One electron in LiHe₆¹⁴⁺, with neighbouring nuclei 0.5 bohr apart

Nuclei of charges 3, 2, 2, 2, 2, 2 and 2 are fixed with the last six 0.5 bohr from the first, along ±x, ±y and ±z. In atomic units and in the continuum, an electron has h = −∇²/2 − Σ Zₖ/rₖ. Bound its lowest level E.

Final and intermediate bounds are rounded outwards (lower ones down, upper ones up), with their coefficients and those of P rounded in the safe direction and distances between nuclei down. Gaps come from the printed bounds.

1. The united atom. With kinetic shares 1/5, 2/15, 2/15, 2/15, 2/15, 2/15, 2/15, h is an average of atoms of charge 15, so E ≥ −15²/2 = −112.5.

2. One function on each nucleus. With K = (κ² − ∇²)/2, each 1/rₖ is K/κ on e^(−κrₖ) and at most K/(2κ) on its K-orthogonal complement (Coulomb Sturmians). In K's inner product their normalized overlap is S = (1 + κd)e^(−κd) at distance d. So h's nth level is at least −κ²/2 if Σ Zₖ + λₙ ≤ 2κ, where λₙ is the nth largest eigenvalue of SₖₗZₗ.
At κ = 9.08, S is at most 0.0592 (d = 0.5), 0.0121 (d = 0.5√2) and 0.0012 (d = 1), and λ₁ is at most the largest row sum with the weights 1, 0.17, 0.17, 0.17, 0.17, 0.17, 0.17:
nucleus 1: 3 + 2.04·0.0592 ≤ 3.121
nuclei 2, 3, 4, 5, 6 and 7: 2 + (3·0.0592 + 1.36·0.0121 + 0.34·0.0012)/0.17 ≤ 3.144
As 15 + 3.144 ≤ 2·9.08, E ≥ −9.08²/2 ≥ −41.23.

3. Sharing between pairs of nuclei. Take a charge 1/2 from each end of 1–2, 1–3, 1–4, 1–5, 1–6, 1–7 and a charge 3/2 from each end of 2–3, 4–5, 6–7, and share the kinetic energy in proportion to charge. That makes h an average of diatomics h′ with charges 15/2 and 15/2. Let R be a diatomic's length, and r₁ and r₂ the distances to its ends. Put ξ = (r₁ + r₂)/R, η = (r₂ − r₁)/R, x = η² and ψ = (ξ + c)^σ·e^(−pξ)P(x), with σ = 15R/(2p) − 1. Then h′ψ/ψ + 2p²/R² = (GP/P − f)/(2r₁r₂), where y = 1/(ξ + c),
f = σ[2pc + σ + 1 − 2(p(c² − 1) + cσ)y + (σ − 1)(c² − 1)y²] and GP = (1 − x)(p²P − 2P′ − 4xP″) + 4xP′.
By Barta's inequality, P > 0 and GP ≥ P·max f prove that h′ is at least −2p²/R². P comes from the power series, and a polynomial is nonnegative on [0, 1] if its coefficients' running sums are.
R = 0.5, p = 2.41: σ = 7.5/4.82 − 1 ≈ 0.55602, and c = 0.896 gives f ≤ 3.267 − 0.025y + 0.049y² ≤ 3.268 for 0 < y ≤ 1/1.896. P = 1 + 1.27x + 0.41x² + 0.06x³ has GP − 3.268P = 0.0001 + 0.117827x + 0.065154x² + 0.291085x³ − 0.348486x⁴, with running sums 0.0001, 0.117927, 0.183081, 0.474166, 0.12568. So h′ ≥ −2·2.41²/0.5² ≥ −46.47.
R = 1, p = 4.26: σ = 15/8.52 − 1 ≈ 0.76056, and c = 0.9 gives f ≤ 7.172 + 0.190y + 0.035y² ≤ 7.282 for 0 < y ≤ 1/1.9. P = 1 + 5.43x + 6.11x² + 3x³ + 0.85x⁴ has GP − 7.282P = 0.0056 + 0.112608x + 0.047348x² + 0.114964x³ + 15.99296x⁴ − 15.42546x⁵, with running sums 0.0056, 0.118208, 0.165556, 0.28052, 16.27348, 0.84802. So h′ ≥ −2·4.26²/1² ≥ −36.30.
Hence E ≥ −0.4·46.47 − 0.6·36.30 ≥ −40.37.

4. A trial state. Put (1 + s)e^(−s) at nucleus 1, with s = 6r. Its kinetic energy is (3/14)·6², and its potential is 6·v(s), with v = 1/s − (1/s + 19/14 + 5s/7 + s²/7)e^(−2s).
Charge 3 at the centre: v = 9/14.
Charge 12 at distance 0.5: s = 3 and v ≥ 0.32064.
So E ≤ (3/14)·6² − 6·(3·(9/14) + 12·0.32064) ≤ −26.94.

Result: −40.37 ≤ E ≤ −26.94. Relative to the trial state's total binding, 26.94, the gaps are 318% (united atom), 53.0% (Sturmians) and 49.9% (pairs of nuclei). The nuclei repel by 36/0.5 + 48/(0.5√2) + 12 ≥ 151.88, so the total is at least 111.51, above the −9/2 of separated nuclei.

Second case. Nuclei of charges 3, 2, 2, 2, 2, 2 and 2 are fixed with the last six 1.2 bohr from the first, along ±x, ±y and ±z.

1. The united atom. As in the last case.

2. One function on each nucleus.
At κ = 9.01, S is at most 0.0003 (d = 1.2), 0.0001 (d = 1.2√2) and 0.0001 (d = 2.4), and λ₁ is at most the largest row sum with the weights 1, 0.01, 0.01, 0.01, 0.01, 0.01, 0.01:
nucleus 1: 3 + 0.12·0.0003 ≤ 3.001
nuclei 2, 3, 4, 5, 6 and 7: 2 + (3·0.0003 + 0.08·0.0001 + 0.02·0.0001)/0.01 = 2.091
As 15 + 3.001 ≤ 2·9.01, E ≥ −9.01²/2 ≥ −40.60.

3. A ball around each nucleus. For any vector field F, −∇² ≥ div F − F². Take F outward, of size Z(1 − x²) with x = r/a, in disjoint balls of radius a, and zero outside. In a ball that leaves the potential −W, with W ≤ Z²(1 − x²)²/2 + 2Zx/a + Σ Zₖ/(dₖ − ax), summed over the other nuclei at distances dₖ. That sum is convex, so it lies below its chord. The resulting quartic is convex for x ≥ 0.6, and below that x² − x⁴/2 ≥ 0.82x². Outside the balls the attraction is harmonic, so it peaks on a surface, where it's below W. Hence E ≥ −max W.
Nucleus 1, a = 0.6: the chord runs from 12/1.2 = 10 to 12/0.6 = 20, so
W ≤ 14.5 + 20x − 9x² + 9x⁴/2 ≤ max(14.5 + 0.6·20 − 0.36·7.38, 30) = 30.
Nuclei 2, 3, 4, 5, 6 and 7, a = 0.6: the chord runs from 3/1.2 + 8/1.697 + 2/2.4 ≤ 8.048 to 3/0.6 + 8/1.097 + 2/1.8 ≤ 13.41, so
W ≤ 10.048 + 12.03x − 4x² + 2x⁴ ≤ max(10.048 + 0.6·12.03 − 0.36·3.28, 20.078) ≤ 20.08.
So E ≥ −30.

4. A trial state. Put e^(−s) at nucleus 1, with s = 3r. Its kinetic energy is (1/2)·3², and its potential is 3·v(s), with v = 1/s − (1/s + 1)e^(−2s).
Charge 3 at the centre: v = 1.
Charge 12 at distance 1.2: s = 3.6 and v ≥ 0.27682.
So E ≤ (1/2)·3² − 3·(3 + 12·0.27682) ≤ −14.46.

Result: −30 ≤ E ≤ −14.46. Relative to the trial state's total binding, 14.46, the gaps are 678% (united atom), 181% (Sturmians) and 107% (balls). The nuclei repel by 36/1.2 + 48/(1.2√2) + 12/2.4 ≥ 63.28, so the total is at least 33.28, above the −9/2 of separated nuclei.

Third case. Nuclei of charges 3, 2, 2, 2, 2, 2 and 2 are fixed with the last six 1.65 bohr from the first, along ±x, ±y and ±z.

1. The united atom. As in the last case.

2. One function on each nucleus.
At κ = 9.01, S is at most 0.0001 (d = 1.65), 0.0001 (d = 1.65√2) and 0.0001 (d = 3.3), and λ₁ is at most the largest row sum with the weights 1, 0.01, 0.01, 0.01, 0.01, 0.01, 0.01:
nucleus 1: 3 + 0.12·0.0001 ≤ 3.001
nuclei 2, 3, 4, 5, 6 and 7: 2 + (3·0.0001 + 0.08·0.0001 + 0.02·0.0001)/0.01 = 2.031
As 15 + 3.001 ≤ 2·9.01, E ≥ −9.01²/2 ≥ −40.60.

3. A ball around each nucleus.
Nucleus 1, a = 0.825: the chord runs from 12/1.65 ≤ 7.273 to 12/0.825 ≤ 14.55, so
W ≤ 11.773 + 14.55x − 9x² + 9x⁴/2 ≤ max(11.773 + 0.6·14.55 − 0.36·7.38, 21.823) ≤ 21.83.
Nuclei 2, 3, 4, 5, 6 and 7, a = 0.825: the chord runs from 3/1.65 + 8/2.333 + 2/3.3 ≤ 5.854 to 3/0.825 + 8/1.508 + 2/2.475 ≤ 9.750, so
W ≤ 7.854 + 8.745x − 4x² + 2x⁴ ≤ max(7.854 + 0.6·8.745 − 0.36·3.28, 14.599) ≤ 14.60.
So E ≥ −21.83.

4. A trial state. Put e^(−s) at nucleus 1, with s = 3r. Its kinetic energy is (1/2)·3², and its potential is 3·v(s), with v = 1/s − (1/s + 1)e^(−2s).
Charge 3 at the centre: v = 1.
Charge 12 at distance 1.65: s = 4.95 and v ≥ 0.20195.
So E ≤ (1/2)·3² − 3·(3 + 12·0.20195) ≤ −11.77.

Result: −21.83 ≤ E ≤ −11.77. Relative to the trial state's total binding, 11.77, the gaps are 856% (united atom), 245% (Sturmians) and 85.5% (balls). The nuclei repel by 36/1.65 + 48/(1.65√2) + 12/3.3 ≥ 46.02, so the total is at least 24.19, above the −9/2 of separated nuclei.